Temple's inequality by Wick ordering in two dimensions

(a) A particle in two dimensions has H = −∇² + V with V = x⁴ + 2y⁴ − x²y/5 + 4x² + xy/10 (ħ²/2m = 1). E₀ is its lowest energy. Enclose E₀ from the mean and variance of H in a Gaussian.
(b) As in (a), with V = x⁴ + 2y⁴ − x²y/5 + 4x² + xy/10 + y².
(c) As in (a), with V = x⁴ + 2y⁴ − x²y/5 + 4x² + xy/10 + 4y².

Bounds are rounded outwards (lower ones down, upper ones up), and energy variances are rounded up. Gaps and percentages come from the rounded numbers as printed.

(a) The ground state is unchanged by every reversal of coordinates that keeps V; let E₁ be the next such level. With V₀ = 4x² + 4y²,
  V − V₀ = (x² − y²/10 − y/10)² + (199/100)(y² − y/199 − 210/199)² + (1/5)(xy + 1/4)² + (189/995)(y − 1/18)² − 107/48
V₀'s first such excited state is the one that grows as x times its Gaussian, at 2 + 2 + 4 = 8, so E₁ ≥ 8 − 107/48 > 57/10 = ρ. If E₁ ≥ ρ, then (H − E₀)(H − ρ) ≥ 0, so a state of mean energy η < ρ and variance σ² gives Temple's bounds η − σ²/(ρ − η) ≤ E₀ ≤ η.

If a Gaussian φ² gives x the variance α, the Wick powers :x²: = x² − α, :x³: = x³ − 3αx and :x⁴: = x⁴ − 6αx² + 3α² are orthogonal, with ⟨(:xⁿ:)²⟩ = n!αⁿ. Mixed powers are their products. In them, the constant term of Hφ/φ is η and the rest gives σ².

Take φ = e^(−x² − y²), with variances (1/4, 1/4). Then
  Hφ/φ = x⁴ + 2y⁴ − x²y/5 + xy/10 − 4y² + 4
    = :x⁴: + 2:y⁴: − (1/5):x²y: + (3/2):x²: + (1/10):xy: − :y²: − (1/20):y: + 57/16
  σ² = (3/32) + 2²(3/32) + (1/5)²(1/32) + (3/2)²(1/8) + (1/10)²(1/16) + (1/8) + (1/20)²(1/4) ≤ 0.878
with 43% of that from :y⁴:. So η = 57/16 and E₀ ≥ 57/16 − 0.878/(57/10 − 57/16) > 3.151.

Take φ = e^(−5x²/4 − y²), with variances (1/5, 1/4). Then
  Hφ/φ = x⁴ + 2y⁴ − x²y/5 − 9x²/4 + xy/10 − 4y² + 9/2
    = :x⁴: + 2:y⁴: − (1/5):x²y: − (21/20):x²: + (1/10):xy: − :y²: − (1/25):y: + 709/200
  σ² = (24/625) + 2²(3/32) + (1/5)²(1/50) + (21/20)²(2/25) + (1/10)²(1/20) + (1/8) + (1/25)²(1/4) ≤ 0.629
with 60% of that from :y⁴:. So η = 709/200 and E₀ ≥ 709/200 − 0.629/(57/10 − 709/200) > 3.253.

So 3.253 ≤ E₀ ≤ 3.545, a gap of 8.4% of the zero-point energy. Numerically (uncertified) E₀ ≈ 3.4945. On the same scale the lower bounds 3.151 and 3.253 miss it by 9.8% and 6.9%, and the upper bounds 3.563 and 3.545 by 2.0% and 1.4%.

(b) With V₀ = 4x² + 4y²,
  V − V₀ = (x² − y²/5 − 1/10)² + (49/25)(y² − 38/49)² + (2/5)(xy − x/4 + 1/8)² + (7/40)(x + 1/14)² − 293/245
V₀'s first such excited state is the one that grows as x times its Gaussian, at 2 + 2 + 4 = 8, so E₁ ≥ 8 − 293/245 > 34/5 = ρ.

Take φ = e^(−x² − y²), with variances (1/4, 1/4). Then
  Hφ/φ = x⁴ + 2y⁴ − x²y/5 + xy/10 − 3y² + 4
    = :x⁴: + 2:y⁴: − (1/5):x²y: + (3/2):x²: + (1/10):xy: − (1/20):y: + 61/16
  σ² = (3/32) + 2²(3/32) + (1/5)²(1/32) + (3/2)²(1/8) + (1/10)²(1/16) + (1/20)²(1/4) ≤ 0.753
with 50% of that from :y⁴:. So η = 61/16 and E₀ ≥ 61/16 − 0.753/(34/5 − 61/16) > 3.560.

Take φ = e^(−9x²/8 − y²), with variances (2/9, 1/4). Then
  Hφ/φ = x⁴ + 2y⁴ − x²y/5 − 17x²/16 + xy/10 − 3y² + 17/4
    = :x⁴: + 2:y⁴: − (1/5):x²y: + (13/48):x²: + (1/10):xy: − (2/45):y: + 409/108
  σ² = (128/2187) + 2²(3/32) + (1/5)²(2/81) + (13/48)²(8/81) + (1/10)²(1/18) + (2/45)²(1/4) ≤ 0.443
with 85% of that from :y⁴:. So η = 409/108 and E₀ ≥ 409/108 − 0.443/(34/5 − 409/108) > 3.640.

So 3.640 ≤ E₀ ≤ 3.788, a gap of 3.9% of the zero-point energy. Numerically (uncertified) E₀ ≈ 3.7661. On the same scale the lower bounds 3.560 and 3.640 miss it by 5.5% and 3.3%, and the upper bounds 3.813 and 3.788 by 1.2% and 0.58%.

(c) With V₀ = 4x² + 4y²,
  V − V₀ = (x² − y²/2 − y/10)² + (7/4)(y² − y/35 − 1/7)² + (xy + 1/20)² + (171/350)(y − 5/342)² − 2621/68400
V₀'s first such excited state is the one that grows as x times its Gaussian, at 2 + 2 + 4 = 8, so E₁ ≥ 8 − 2621/68400 > 79/10 = ρ.

Take φ = e^(−x² − 3y²/2), with variances (1/4, 1/6). Then
  Hφ/φ = x⁴ + 2y⁴ − x²y/5 + xy/10 − 5y² + 5
    = :x⁴: + 2:y⁴: − (1/5):x²y: + (3/2):x²: + (1/10):xy: − 3:y²: − (1/20):y: + 217/48
  σ² = (3/32) + 2²(1/54) + (1/5)²(1/48) + (3/2)²(1/8) + (1/10)²(1/24) + 3²(1/18) + (1/20)²(1/6) ≤ 0.951
with 53% of that from :y²:. So η = 217/48 and E₀ ≥ 217/48 − 0.951/(79/10 − 217/48) > 4.239.

Take φ = e^(−7x²/6 − 4y²/3), with variances (3/14, 3/16). Then
  Hφ/φ = x⁴ + 2y⁴ − x²y/5 − 13x²/9 + xy/10 − 28y²/9 + 5
    = :x⁴: + 2:y⁴: − (1/5):x²y: − (10/63):x²: + (1/10):xy: − (31/36):y²: − (3/70):y: + 27947/6272
  σ² = (243/4802) + 2²(243/8192) + (1/5)²(27/1568) + (10/63)²(9/98) + (1/10)²(9/224) + (31/36)²(9/128) + (3/70)²(3/16) ≤ 0.226
with 53% of that from :y⁴:. So η = 27947/6272 and E₀ ≥ 27947/6272 − 0.226/(79/10 − 27947/6272) > 4.390.

So 4.390 ≤ E₀ ≤ 4.456, a gap of 1.5% of the zero-point energy. Numerically (uncertified) E₀ ≈ 4.4425. On the same scale the lower bounds 4.239 and 4.390 miss it by 4.6% and 1.2%, and the upper bounds 4.521 and 4.456 by 1.8% and 0.30%.